Raising a 2-RDM bound without knowing the answer: one Se–H σ bond and one lone pair of hydrogen selenide with its Se–H3 bond stretched to 1.65 Å

Hydrogen selenide (H₂Se, SMILES [SeH2]), with its Se–H3 bond stretched from 1.44 to 1.65 Å. It lies in the xy plane. We keep 4 electrons in 7 localized RHF/def2-SVP orbitals, and freeze the other 32. Filled in the mean field: 1 = σ(Se–H3), 2 = pz(Se). Empty: 3 = σ*(Se–H3), 4 = outer sd(Se) + sp(H3), 5 = outer dyz(Se), 6 = outer pz(Se), 7 = outer dxz(Se). Outer orbitals lie beyond the valence shells.

H = Σ h_pq E_pq + ½ Σ (pq|rs)(E_pq E_rs − δ_qr E_ps), where E_pq = a_p†a_q + b_p†b_q, and a and b annihilate up and down electrons. Our bounds are for this finite model, defined by these rounded integrals, with h_pq = h_qp, (pq|rs) = (qp|rs) = (rs|pq) and all others zero. Repulsion integrals under 8 were replaced by their mean field. All energies are in millihartree.
h11 = −1771, h22 = −1434, h33 = −1260, h44 = −808, h55 = −806, h66 = −608, h77 = −753, h13 = −50, h14 = 134, h25 = 119, h26 = 178, h27 = 48, h34 = 18, h56 = 20, h57 = 5, h67 = 17
(11|11) = 536, (11|22) = 338, (11|33) = 479, (11|44) = 379, (11|55) = 395, (11|66) = 333, (11|77) = 336, (22|22) = 422, (22|33) = 334, (22|44) = 395, (22|55) = 403, (22|66) = 384, (22|77) = 414, (33|33) = 475, (33|44) = 360, (33|55) = 378, (33|66) = 327, (33|77) = 335, (44|44) = 398, (44|55) = 391, (44|66) = 364, (44|77) = 384, (55|55) = 434, (55|66) = 371, (55|77) = 394, (66|66) = 367, (66|77) = 375, (77|77) = 446
(12|12) = 19, (13|13) = 129, (14|14) = 41, (15|15) = 54, (16|16) = 11, (23|23) = 17, (24|24) = 75, (25|25) = 67, (26|26) = 64, (27|27) = 71, (34|34) = 22, (35|35) = 33, (36|36) = 14, (37|37) = 8, (45|45) = 13, (46|46) = 18, (47|47) = 16, (56|56) = 18, (57|57) = 20, (67|67) = 16
(11|13) = −59, (11|14) = −78, (11|25) = −72, (11|26) = −48, (11|27) = −15, (11|34) = −26, (11|56) = −8, (22|13) = 62, (22|14) = −19, (22|26) = −81, (22|27) = −18, (22|34) = 11, (33|13) = −65, (33|14) = −48, (33|25) = −41, (33|26) = −53, (33|27) = −12, (33|34) = −16, (44|13) = 40, (44|14) = −35, (44|25) = −19, (44|26) = −65, (44|27) = −15, (55|13) = 46, (55|14) = −34, (55|25) = −12, (55|26) = −74, (55|27) = −15, (66|13) = 47, (66|14) = −22, (66|25) = −12, (66|26) = −73, (66|27) = −9, (66|56) = 8, (66|67) = −8, (77|13) = 66, (77|14) = −22, (77|26) = −80, (77|27) = −19, (77|34) = 8, (77|67) = −9
(12|15) = −26, (12|23) = 16, (12|24) = 18, (12|35) = −11, (12|36) = −12, (13|25) = 11, (13|26) = −34, (13|56) = 22, (14|25) = 18, (14|26) = 12, (14|34) = 14, (15|23) = −15, (15|24) = −32, (15|35) = 25, (15|36) = 20, (16|35) = 9, (23|24) = 15, (23|35) = −10, (23|36) = −9, (24|35) = −29, (24|36) = −13, (25|34) = 14, (25|56) = −9, (27|67) = −15, (35|36) = 9

We want a good lower bound on the energy E of the lowest singlet, and will compare with a trial state only at the end. The variational 2-RDM (two-electron reduced density matrix) lower bound, or bootstrap, is a semidefinite program. Its unknowns are the one- and two-body moments (expectation values), and it minimizes ⟨H⟩ under conditions that the true state meets. The moments that it finds, the minimizer, need not be those of any state. They can be taken real, and averaged over spin rotations and the changes of orbitals' signs that leave H unchanged. We start with the sum rules ⟨N⟩ = 4, ⟨E_pq N⟩ = 4⟨E_pq⟩ and ⟨S²⟩ = 0, and with ⟨O†O⟩ ≥ 0 for every O that removes two electrons (the P condition), adds two (Q) or moves one (G). At each step we try further conditions, going on to larger ones, up to a limit, if none gains much. We shortlist them by their results, and from that list keep the cheapest that gains at least nine tenths as much as the best.

For orbital 1, say, α1 = a1†a1, β1 = b1†b1, α1′ = 1 − α1, n1 = E11, m1 = 2 − n1, S1 is its spin, and s1 projects on single occupation. Numbers are computed in floating point unless they are called proved. Proved bounds are rounded outwards. Unproved energies and gains can be off by 1 in their last digit, as we round them so that they add up. Working uses the printed numbers, an expectation value given without working uses the unrounded moments, and a 0 may be a small number rounded.

Step 1. P, Q and G give −4180.668. We show a few of the moments, rounded, in units of 10⁻⁵.
moment | meaning | minimizer
m1 | holes in σ(Se–H3) | 4094
n3 | electrons in σ*(Se–H3) | 3826
m2 | holes in pz(Se) | 2605
m1n3 | holes in σ(Se–H3) times electrons in σ*(Se–H3) | 7241
m2n4 | holes in pz(Se) times electrons in orbital 4 | 1717
m1m2 | holes in σ(Se–H3) times holes in pz(Se) | 1408
S2·S3 | spin correlation of pz(Se) and σ*(Se–H3) | −208
S1·S5 | spin correlation of σ(Se–H3) and outer dyz(Se) | −207
S2·S6 | spin correlation of pz(Se) and outer pz(Se) | −144
E31² | a pair from σ(Se–H3) to σ*(Se–H3) | −25743
E42² | a pair from pz(Se) to orbital 4 | −11828
E72² | a pair from pz(Se) to outer dxz(Se) | −9580

Erdahl's T1 condition is ⟨O†O + OO†⟩ ≥ 0 for any sum O of products of three annihilators. The three-body terms cancel. T2 is like T1, but for products of a creator followed by two annihilators. The negative eigenvalues of the whole T1 matrix, over spin orbitals, add up to −1346 in those units, with most weight on products of the orbitals 123 (15%), 113 (13%), 224 (9%) and 225 (8%). Those of T2 add up to −15643, led by 2†13 (5%), 3†13 (4%), 1†12 (3%) and 1†13 (3%).

To find the numbered tests, we scan thousands of simple inequalities at the minimizer, and pick a few that it breaks, favouring short ones with a large estimated gain.

(1) This tests the amplitude for moving two electrons from σ(Se–H3) and orbital 4 to pz(Se) and outer dyz(Se) with the T2 operators u = b4†a1a4, v = b4†a2a5 and w = b5†a2a4, writing (u,v) for ⟨u†v + vu†⟩.
(u,u) = ⟨α1α4β4′ + α1′α4′β4⟩ = ⟨α4 − α1′α4 + α1′β4 − α4β4⟩ = 495 − 209 + 155 − 426 = 15
(v,v) = ⟨α2β4′α5 + α2′β4α5′⟩ = ⟨α5 + α2′β4 − α2′α5 − β4α5⟩ = 462 + 388 − 370 − 40 = 440
(w,w) = ⟨α2α4β5′ + α2′α4′β5⟩ = ⟨α4 − α2′α4 + α2′β5 − α4β5⟩ = 495 − 470 + 291 − 40 = 276
(u,v) = ⟨a2†a5†a4a1⟩ = 162
(u,w) = ⟨−a1†b5†b4a2⟩ = −92
(v,w) = ⟨−a5†b5†b4a4⟩ = −355
For O = 3u − 2v − w, (O,O) = 9(15) + 4(440) + 276 − 12(162) − 6(−92) + 4(−355) = −641, which is impossible.

(2) The spin of orbital 4 can't pair fully with σ(Se–H3) and pz(Se) at once. They have spin j ≤ 1, and its product with a spin ½ is at least −(j + 1)/2. So S4·(S1 + S2) ≥ −s4.
⟨s4 + S1·S4 + S2·S4⟩ = 136 + (−82) + (−123) = −69, which is impossible.

(3) X = α2′ + β4 + β6 − α4 − α6 takes integer values, so X(X − 1) ≥ 0.
⟨½X(X − 1)⟩ = ⟨α4 + α6 − α2′α4 + α2′β4 − α2′α6 + α2′β6 − α4β4 + α4α6 − β4α6 − α4β6 + β4β6 − α6β6⟩ = 495 + 247 − 470 + 388 − 246 + 150 − 426 + 7 − 5 − 5 + 7 − 157 = −15, which is impossible.

T2′ extends T2 by letting each of its two squares add its own single annihilators, on any of the same orbitals, to O. Braces limit O to some orbitals. Three sets in braces give the orbitals for each of O's three factors. Doublet or quartet limits O to that spin. We can ask that a few orbitals have a positive reduced density matrix, with only the electron numbers and spins that the other orbitals can complete. Its higher moments are new unknowns, shared with any other condition on those orbitals.
A condition's cost is its number of Lagrange multipliers: one for an equation or inequality, and r(r + 1)/2 for each spin block with r rows, which makes 3724 for P, Q and G. Its least eigenvalue is that of its matrix at the current minimizer, in the moments' units, with a row for each distinct product of operators. Its gain is the rise in the bound when we add it and solve again. A density matrix has a row for each allowed state. Higher moments are chosen to make the least eigenvalue as large as possible, even where kept conditions share them.
To search for good orbitals for a type of condition, we estimate the gains of many choices, solve with up to three of the most promising, and list the best. Other candidates may just take the orbitals of a numbered test. In all we solve with 16 conditions, and list 10.
condition | cost | least eigenvalue | gain
(2) alone | 1 | – | 0.053
(1) with any coefficients | 6 | −49 | 0.118
density matrix of {2,4,6} | 91 | −1.6 | 0.026
(2) for every choice of orbitals | 105 | – | 0.096
T2′ on {4,5}†{1}{4,5} | 115 | −24 | 0.075
T2 on {4,5}†{1,2}{4,5} | 172 | −51 | 0.197
T1 on {1,3,4,5} | 220 | −88 | 0.220
density matrices of {1,2,3}, {1,3,4} and {1,3,5} | 273 | −18 | 0.547
doublet T1 on {1,2,3}{1,2,3}{2,3,5,6} | 351 | −93 | 0.145
T2 on {1,3}†{1,3}{2,5,6} | 378 | −157 | 0.286
We keep the density matrices of {1,2,3}, {1,3,4} and {1,3,5}, and the bound rises to −4180.121.

Step 2. From here on we mostly pick moments that have changed a lot, or that a test below depends on.
moment | meaning | last minimizer | minimizer
n6 | electrons in outer pz(Se) | 493 | 490
S1·S2 | spin correlation of σ(Se–H3) and pz(Se) | 133 | 32
S2·S3 | spin correlation of pz(Se) and σ*(Se–H3) | −208 | −83
S3·S6 | spin correlation of σ*(Se–H3) and outer pz(Se) | −14 | −40
E51E42 | electrons from σ(Se–H3) to outer dyz(Se) and from pz(Se) to orbital 4 | 8035 | 8927

The negative eigenvalues of T1 add up to −673, led by 113 (13%), 224 (12%), 123 (10%) and 225 (10%). Those of T2 add up to −9130, led by 2†13 (4%), 1†12 (3%), 3†13 (3%) and 5†24 (2%).

(4) X = α2′ + β6 − α6 takes integer values, so X(X − 1) ≥ 0.
⟨½X(X − 1)⟩ = ⟨α6 − α2′α6 + α2′β6 − α6β6⟩ = 245 − 245 + 151 − 156 = −5, which is impossible.

(5) W = 2 S2·S6 + S3·S6 vanishes unless outer pz(Se) has an unpaired electron. If only orbital 2 has one too, W ≥ −3/2, and if only 3 has, W ≥ −¾. If both have, W is ¾ in the quartet and −¾ ± ½√3 in the doublets. So, rounding down, W ≥ −(13/8) s6.
⟨(13/8) s6 + 2 S2·S6 + S3·S6⟩ = (13/8)(178) + 2(−141) + (−40) ≈ −33, which is impossible.

We solve with 17 conditions, and list 10.
condition | cost | least eigenvalue | gain
density matrix of {2,6} | 15 | −1.3 | 0.005
(4) for every choice of orbitals | 42 | – | 0.005
density matrix of {2,3,6} | 91 | −1.5 | 0.134
density matrices of {1,2,5} and {2,3,6} | 182 | −3.5 | 0.229
(5) for every choice of orbitals | 210 | – | 0.023
T1 on {1,3,4,5} | 220 | −22 | 0.022
T2 on {1,3}†{1,3}{2,5,6} | 378 | −19 | 0.018
T1 on {1,3,4}{1,3,4}{2,3,4,5,6} | 685 | −45 | 0.087
T2′ on {1,2,3,4,5,6}†{1,2}{1,2} | 687 | −44 | 0.407
T2 on {2,4,5}†{4,5}{1,2,3} | 837 | −34 | 0.153
The last addition has cut the gain of T1 on {1,3,4,5} from 0.220 to 0.022. We keep T2′ on {1,2,3,4,5,6}†{1,2}{1,2}, and the bound rises to −4179.714.

Step 3. The unit is now 10⁻⁴.
moment | meaning | last minimizer | minimizer
m1n5 | holes in σ(Se–H3) times electrons in outer dyz(Se) | 82 | 76
n4n5 | electrons in orbital 4 times electrons in outer dyz(Se) | 26 | 32
S3·S6 | spin correlation of σ*(Se–H3) and outer pz(Se) | −4 | −2
E31² | a pair from σ(Se–H3) to σ*(Se–H3) | −2567 | −2580
E42E53 | electrons from pz(Se) to orbital 4 and from σ*(Se–H3) to outer dyz(Se) | 29 | 64

The negative eigenvalues of T1 add up to −41, led by 113 (19%), 224 (16%), 123 (13%) and 225 (10%). Those of T2 add up to −726, led by 2†13 (4%), 3†13 (4%), 5†24 (3%) and 5†13 (3%).

We solve with 18 conditions, and list 8.
condition | cost | least eigenvalue | gain
density matrices of {1,2,5} and {2,3,6} | 182 | −0.13 | 0.084
density matrices of {1,2,7}, {2,3,7} and {3,4,5} | 273 | −0.30 | 0.040
density matrix of {1,3,4,5} | 507 | −0.39 | 0.318
T1 on {1,3,5}{1,2,3,4}{2,3,4,5} | 796 | −5.6 | 0.114
T1 on {1,2,3,4,5} | 875 | −5.6 | 0.115
T2′ on {3,4,5}†{4,5}{1,2,5} | 1066 | −2.0 | 0.021
T2′ on {2,4,5}†{1,2,3}{3,4,5} | 2191 | −3.5 | 0.093
T1 on {1,2,3,4,5,6} | 2695 | −6.2 | 0.206
We keep the density matrix of {1,3,4,5}, and the bound rises to −4179.396.

Step 4. The unit is now 10⁻⁵.
moment | meaning | last minimizer | minimizer
n3 | electrons in σ*(Se–H3) | 3824 | 3765
S2·S3 | spin correlation of pz(Se) and σ*(Se–H3) | −81 | −30
S3·S4 | spin correlation of σ*(Se–H3) and orbital 4 | −24 | −49
E52² | a pair from pz(Se) to outer dyz(Se) | −8620 | −8748
E61E23 | electrons from σ(Se–H3) to outer pz(Se) and from σ*(Se–H3) to pz(Se) | 74 | 143

The negative eigenvalues of T1 add up to −434, led by 123 (17%), 226 (14%), 224 (13%) and 225 (11%). Those of T2 add up to −7571, led by 2†13 (5%), 3†13 (3%), 1†12 (3%) and 3†23 (3%).

(6) This tests the amplitude for moving two electrons from σ(Se–H3) and σ*(Se–H3) to pz(Se) and outer pz(Se) with the T2 operators u = b6†a2a6, v = b3†a2a3, w = b6†a1a3 and x = b6†a1a4.
(u,u) = ⟨α2α6β6′ + α2′α6′β6⟩ = ⟨α6 − α2′α6 + α2′β6 − α6β6⟩ = −5, which is already impossible
(v,v) = ⟨α2α3β3′ + α2′α3′β3⟩ = ⟨α3 − α2′α3 + α2′β3 − α3β3⟩ = 140
(w,w) = ⟨α1α3β6′ + α1′α3′β6⟩ = ⟨α3 − α1′α3 + α1′β6 − α3β6⟩ = 97
(x,x) = ⟨α1α4β6′ + α1′α4′β6⟩ = ⟨α4 − α1′α4 + α1′β6 − α4β6⟩ = 399
(u,v) = ⟨−a3†b6†b3a6⟩ = −22
(u,w) = ⟨a2†a6†a3a1⟩ = 3
(u,x) = ⟨a2†a6†a4a1⟩ = 5
(v,w) = ⟨−a2†b6†b3a1⟩ = −77
(v,x) = 0
(w,x) = ⟨a4†a3 − a4†a3α1′ − a4†a3β6⟩ = 135
For O = 7u + 3v + 3w − x, (O,O) = 49(−5) + 9(140) + 9(97) + 399 + 42(−22) + 42(3) − 14(5) + 18(−77) − 6(0) − 6(135) = −777, which is impossible.

We solve with 15 conditions, and list 9.
condition | cost | least eigenvalue | gain
(6) alone | 1 | – | 0.008
T2 on {3,6}†{1,2}{3,4,6} | 378 | −33 | 0.010
density matrix of {1,2,3,5} | 507 | −3.9 | 0.201
T1 on {1,2,3,4,5} | 875 | −17 | 0.007
T1 on {1,5}{1,2,3,5}{1,2,3,4,6} | 1008 | −25 | 0.013
T1 on {1,2,3,4,5,6} | 2695 | −49 | 0.053
T2 on {2,3,4,6}†{1,2,3}{3,4,6} | 2874 | −52 | 0.068
all of T1 | 6958 | −73 | 0.135
T2 on {2,3,5,6}†{1,2,3,4}{1,3,5,6} | 7706 | −75 | 0.230
We keep T2 on {2,3,5,6}†{1,2,3,4}{1,3,5,6}, and the bound rises to −4179.166.

Step 5.
moment | meaning | last minimizer | minimizer
n7 | electrons in outer dxz(Se) | 463 | 460
S1·S2 | spin correlation of σ(Se–H3) and pz(Se) | 19 | 49
S2·S3 | spin correlation of pz(Se) and σ*(Se–H3) | −30 | −58
S4·S7 | spin correlation of orbital 4 and outer dxz(Se) | 0 | 4
E41E62 | electrons from σ(Se–H3) to orbital 4 and from pz(Se) to outer pz(Se) | −2239 | −2444

The negative eigenvalues of T1 add up to −168, led by 224 (24%), 113 (19%), 115 (9%) and 123 (8%). Those of T2 add up to −3947, led by 5†24 (3%), 2†13 (3%), 6†24 (3%) and 4†24 (3%).

(7) The spin of orbital 4 can couple to outer dxz(Se) only while that holds one electron, and S4·S7 is −¾ in a singlet and ¼ in a triplet. So S4·S7 ≤ ¼ s7.
⟨¼ s7 − S4·S7⟩ = ¼(1) − 4 = −3.75, which is impossible.

We solve with 8 conditions, and list 7.
condition | cost | least eigenvalue | gain
density matrix of {4,7} | 15 | −1.8 | 0.002
(7) for every choice of orbitals | 42 | – | 0.004
T1 on {1,2,3,4,5,6} | 2695 | −25 | 0.020
doublet T1 | 6328 | −33 | 0.052
all of T1 | 6958 | −33 | 0.052
quartet T2 on {1,2,3,4,5,6}†{1,3,4,5,6,7}{2,3,4,5,6,7} | 8001 | −43 | 0.314
T2′ on {1,2,3,4,5} | 10455 | −54 | 0.289
We keep quartet T2 on {1,2,3,4,5,6}†{1,3,4,5,6,7}{2,3,4,5,6,7}, and the bound rises to −4178.852.

We stop here, at our limit of five steps.

How much is still missing? The bound has risen by 1.816, while the sum of T2's negative eigenvalues, in units of 10⁻⁴, has gone from −1564 to −85. But that sum can't see what T2 itself misses, so a small one doesn't mean a small gap. To know, we need an upper bound.
A configuration lists the number of electrons in each orbital. The upper bound comes from a trial state, here the lowest singlet eigenvector, at −4178.550. Its main configurations, with their weights rounded down, are 2200000 96.9%, 0220000 1.6%, 2002000 0.25%, 2000002 0.22%, 1101100 0.21%, 2000200 0.18%. So the gap was 2.118 and is now 0.302, with 86% of it closed.

These five additions cost 17174. Leaving out each addition in turn would lose 0.000, 0.002, 0.090, 0.004 and 0.314. So the density matrices of {1,2,3}, {1,3,4} and {1,3,5} could now be dropped. For comparison, P, Q and G would leave 1.211 with all of T1 at a cost of 6958, or 0.027 with all of T2′ at a cost of 74781.

For the conditions that we kept, the Lagrange multipliers write H as a constant plus terms with nonnegative expectation values (a sum-of-squares certificate, too long to print). Rounding them and the trial state, checking in exact arithmetic and rounding the result outwards proves −4178.853 ≤ E ≤ −4178.549.
Evaluating the certificate in the trial state shows where the remaining gap is, rounded so as to add up: 0.041 in P, 0.010 in Q, 0.139 in G, 0.001 in the density matrices of {1,2,3}, {1,3,4} and {1,3,5}, 0.006 in T2′ on {1,2,3,4,5,6}†{1,2}{1,2}, 0.014 in the density matrix of {1,3,4,5}, 0.012 in T2 on {2,3,5,6}†{1,2,3,4}{1,3,5,6} and 0.079 in quartet T2 on {1,2,3,4,5,6}†{1,3,4,5,6,7}{2,3,4,5,6,7}.